Two qubits with XY exchange, and one mode with anisotropic coupling

With Pauli matrices X, Y, Z and an untruncated oscillator a, in units of a's quantum,
H = −0.25(X₁X₂ + Y₁Y₂) + a†a + [(0.4X₂ + 0.2iY₂)a† + h.c.].
Bound the ground energy E from below, by sums of squares and by constraints on the ground state's moments.

Bounds are rounded outwards (lower ones down, upper ones up). Gaps and percentages come from the printed numbers, unless stated otherwise.

H is real and commutes with Z₁Z₂(−1)^(a†a). A Ritz state with up to 6 quanta gives E ≤ −0.63775397, which is S ≈ 0.138 below the uncoupled level at −0.500. Dropping the square A†A with A = 0.4X₂ + 0.2iY₂ + a leaves −0.2 + 0.16Z₂ − 0.25(X₁X₂ + Y₁Y₂), so E ≥ −0.7250, a gap of 0.63 S.

Any other squares A†A may be dropped too, if what remains acts on the qubits alone. Letting A combine a, a† and qubit operators of the same symmetry gives −0.6468, closing 90% of that gap. Further terms in A, the best pair first, with the runners-up in brackets:
Z₁Z₂a and Z₁Z₂a†: −0.63797, 99.8% closed (in their place, the pair with Z₂a would reach about −0.63962 and that with Y₁Y₂a −0.63985).

Pruned and rounded, such a certificate is H = R + Σ Qᵢⱼvᵢ†vⱼ, with Q positive semidefinite and given by its lower triangle:
v = (X₂, iY₂, X₁Z₂, iY₁Z₂, a, a†),
Q = [0.224; −0.019, 0.106; 0.037, −0.075, 0.062; −0.112, 0.045, −0.033, 0.086; 0.333, 0.149, −0.038, −0.056, 0.957; 0.067, −0.051, 0.038, −0.056, 0, 0.043].
Expanding reproduces H's terms with oscillators, here up to adjoints:
X₂a: 0.333 + 0.067 = 0.4
iY₂a: −0.149 − 0.051 = −0.2
a†a: 0.957 + 0.043 = 1
X₁Z₂a: −0.038 + 0.038 = 0
iY₁Z₂a: 0.056 − 0.056 = 0
What remains is R = −0.521 − 0.066Z₁ − 0.038Z₂ − 0.1X₁X₂ − 0.026Y₁Y₂, whose lowest eigenvalue gives E ≥ −0.651. This short version closes 85% of the first gap.

Allowing every A that is linear in the oscillator is the same as minimizing ⟨H⟩ over moments of degree 2 with all ⟨A†A⟩ ≥ 0, and gives −0.63792. An eigenstate also has ⟨[H, O]⟩ = 0, which that optimum violates. Of the most violated cases, these four gain most, with shares from unrounded bounds:
[H, Z₁a²] = −0.8Z₁X₂a − 0.4iZ₁Y₂a − 2Z₁a² − 0.5i(X₁Y₂a² − Y₁X₂a²) has the mean −0.0091. Imposed alone, it closes 30% of what is left.
[H, Z₁X₂a] = −0.4Z₁ + 0.2Z₁Z₂ + 0.5iY₁a − Z₁X₂a − 0.4(Z₁Z₂a² − Z₁Z₂a†a) has the mean 0.0053. Imposed alone, it closes 12% of what is left.
[H, X₂a] = −0.4 + 0.2Z₂ − X₂a + 0.5iY₁Z₂a − 0.4(Z₂a² − Z₂a†a) has the mean 0.0040. Imposed alone, it closes 6.2% of what is left.
[H, iY₂a] = 0.2 − 0.4Z₂ − iY₂a + 0.5X₁Z₂a − 0.8(Z₂a² + Z₂a†a) has the mean 0.0053. Imposed alone, it closes 6.0% of what is left.
A ground state has ⟨O†[H, O]⟩ ≥ 0 as well, since O cannot lower its energy. One case limits the fourth moment:
O = a²: ⟨0.8X₂a†²a + 0.4iY₂a†²a + 2a†²a²⟩ ≤ 0.

In the table O runs over the products whose commutator fits the degree, and ⟨Oᵢ†[H, Oⱼ]⟩ is a positive matrix.
constraints | moments | lower bound | gap/S | time
degree 2: squares | 27 | −0.63792 | 0.0012 | 10 ms
and [H, O] | 27 | −0.637789 | 2.5e-4 | 20 ms
and O†[H, O] | 27 | −0.6377566 | 1.9e-5 | 50 ms
degree 4: squares alone | 65 | −0.63792 | 0.0012 | 50 ms
and O†[H, O] for O = a² | 65 | −0.63775413 | 1.2e-6 | 40 ms
and [H, O] | 65 | −0.63775401 | 2.9e-7 | 40 ms
and O†[H, O] | 65 | −0.63775398* | 7.2e-8 | 80 ms
*Proved, but the solver was too inaccurate to tell whether these constraints give more.
Squares of degree 4 alone gain nothing, as their quartic terms cannot cancel. The solver's residuals are bounded with the ground state's ‖aᵏψ‖ ≤ 0.6ᵏ, which follows from taking those powers for O. Maximizing ⟨H⟩ under the last row's constraints gives E ≤ −0.6377539 with no trial state.

With ⟨H⟩ held below the Ritz bound, the sixth row encloses these moments of the equal mixture of ground states:
moment | first row's optimum (uncertified) | proved
⟨X₁X₂⟩ | 0.949 | [0.9497, 0.9498]
⟨Y₁Y₂⟩ | 0.845 | [0.8450, 0.8452]
⟨X₂a⟩ | −0.285 | [−0.2840, −0.2839]
⟨iY₂a⟩ | 0.136 | [0.1362, 0.1363]
⟨a²⟩ | 0.087 | [0.0863, 0.0864]
⟨a†a⟩ | 0.093 | [0.0926, 0.0927]